Weighted clusters for the spin-3/2 Heisenberg model on the diamond-decorated simple cubic lattice, J = (1, 1)

Spins 3/2 sit on the infinite simple cubic lattice with every bond replaced by a bonded pair of sites, each joined to both its ends. Its 3D cell has seven sites (A, B1 to B6), and B1(0,1,0) is B1 shifted by (0,1,0) cells. Each cell's 15 bonds form two symmetry classes:
class 1, J₁ = 1: A–B1, A–B1(0,1,0), A–B2, A–B2(0,1,0), A–B3, A–B3(−1,0,0), A–B4, A–B4(−1,0,0), A–B5, A–B5(0,0,1), A–B6, A–B6(0,0,1) (making a connected net)
class 2, J₂ = 1: B1–B2, B3–B4, B5–B6 (making dimers)
H = Σ J Sᵢ·Sⱼ counts each bond once, with ħ = 1. Bound the ground-state energy per site, e.

Bounds are rounded outwards (lower ones down, upper ones up). Gaps and percentages come from the printed numbers.

Let c₁, c₂ be the means of ⟨S·S⟩ over each class. Then e = (12/7)c₁ + (3/7)c₂. Adding angular momenta shows 12c₁ ≥ −57/2 on a twelve-arm star and 2c₁ + c₂ ≥ −21/4 on a triangle (A, B1, B2). Multiplying by 1/14 and 3/7 and summing gives e ≥ −4.2858.

Any state bounds e from above. These repeat a unit along the given cell vectors, perhaps with commuting or disjoint gates on top, so that interval arithmetic can evaluate them on the infinite lattice.
optimized unit | repeated by | e ≤
seven unentangled spins | (1,0,0) (0,1,0) (0,0,1) | −2.8928
seven spins with 15 commuting gates exp(−iθSᶻSᶻ), one a bond, in local axes | (1,0,0) (0,1,0) (0,0,1) | −3.0808
two 7-site clusters | (1,0,0) (0,1,0) (0,0,2) | −2.9904
one 7-site cluster joined by one 2-site gate | (1,0,0) (0,1,0) (0,0,1) | −3.0139

For Anderson's cluster bound, spread one cell's total couplings, 12 for c₁ and 3 for c₂, over the matching terms in a cluster, to make an operator W. Averaged over its symmetry copies, ⟨W⟩ = 7e in the ground state, so e ≥ λ/7 for its lowest eigenvalue λ. The weights can be tuned, and other terms added with weights that cancel over equivalent places, since neither changes that average. These are five of 14 clusters tried with tuned weights, each the best trade-off of bound and simplicity in its size range, except II, picked as a weaker contrast:
I, A with three of its twelve neighbours: A, B1, B2, B1(0,1,0)
II, a class-2 bond with its two neighbours: B1, B2, A, A(0,−1,0)
III, a triangle with two of its eleven neighbours: A, B1, B2, B1(0,1,0), B2(0,1,0)
IV, a triangle with three of its eleven neighbours: A, B1, B2, A(0,−1,0), B1(0,1,0), B2(0,1,0)
V, a class-2 bond with its two neighbours and four further sites: B1, B2, A, A(0,−1,0), B1(0,1,0), B1(0,−1,0), B2(0,1,0), B2(0,−1,0)

The table has certified lower bounds on e, with the number of free weights in brackets. The gap is from a row's best bound to the best trial state's energy, relative to that energy's magnitude, 3.0808.
cluster | sites | bonds by class | equal weights | tuned weights | added pair terms | added four-site terms | gap | seconds
I | 4 | 3+1 | −4.1786 | −4.0060 (2) | −3.9253 (4) | none free | 27% | <0.1
II | 4 | 4+1 | −4.1786 | none free | none free | none free | 36% | <0.1
III | 5 | 4+2 | −3.5358 | none free | none free | none free | 15% | <0.1
IV | 6 | 6+2 | −3.9166 | −3.5358 (3) | −3.5358 (6) | −3.5358 (9) | 15% | 0.4
V | 8 | 8+3 | −3.7109 | −3.4979 (2) | −3.4979 (4) | not run | 14% | 6
On V, tuned weights close 34% of the gap from −3.7109 and added pair terms none.

Number the sites of V from 1 to 8. Each row's terms share its weight evenly.
for | terms | equal weight | mean in a ground state of that W | tuned weight
c₁ | 1–3, 1–4, 2–3, 2–4 | 6 | −2.628 | 6.48
c₁ | 3–5, 3–7, 4–6, 4–8 | 6 | −1.826 | 5.52
c₂ | 1–2 | 1 | 2.250 | 1.64
c₂ | 5–7, 6–8 | 2 | −0.750 | 1.36
Equal weights let c₁ be −2.628 on 1–3 but −1.826 on the equivalent 3–5. Tuning gives these two terms the weights 1.6 and 1.4, and both means become −2.603 in a mixture of the tuned W's lowest states. For total Sᶻ = 4, 5, 6, 7, 8, W's lowest levels are −24.4850, −24.4850, −24.4850, −17.5787, −9.6670, and no other sector goes below the least of them. With these rounded weights, interval Cholesky factorization proves W ≥ −24.4851, so e ≥ −3.4979.

So −3.4979 ≤ e ≤ −3.0808, which is 0.1880 to 0.6051 below the unentangled state's −2.8928.
uncertified mean | optimum of cluster V | best trial state | difference × coefficient in e
c₁ | −2.6029 | −2.3597 | 0.4169
c₂ | 2.2500 | 2.2499 | −0.00004
The last column adds up to 0.4169, which differs from cluster V's gap of 0.4171 owing to rounding.

Reusing cluster III, without added terms, at other values of J₂ gives these bounds, beside its uncertified means:
J₂ | e ≥ | c₁ | c₂
0.25 | −4.2590 | −2.62 | 2.25
0.5 | −4.0179 | −2.62 | 2.25
0.75 | −3.7768 | −2.62 | 2.25
1.25 | −3.6161 | −1.88 | −0.75
1.5 | −3.6965 | −1.50 | −1.75
2 | −4.2858 | −1.12 | −2.75
Used as a trial state at another J₂, the original ground state has energy e + ((3/7)c₂)(J₂ − 1), which can't be below that row's bound. Since e ≤ −3.0808, J₂ = 2 gives c₂ ≥ (−4.2858 + 3.0808)/(3/7) ≥ −2.812.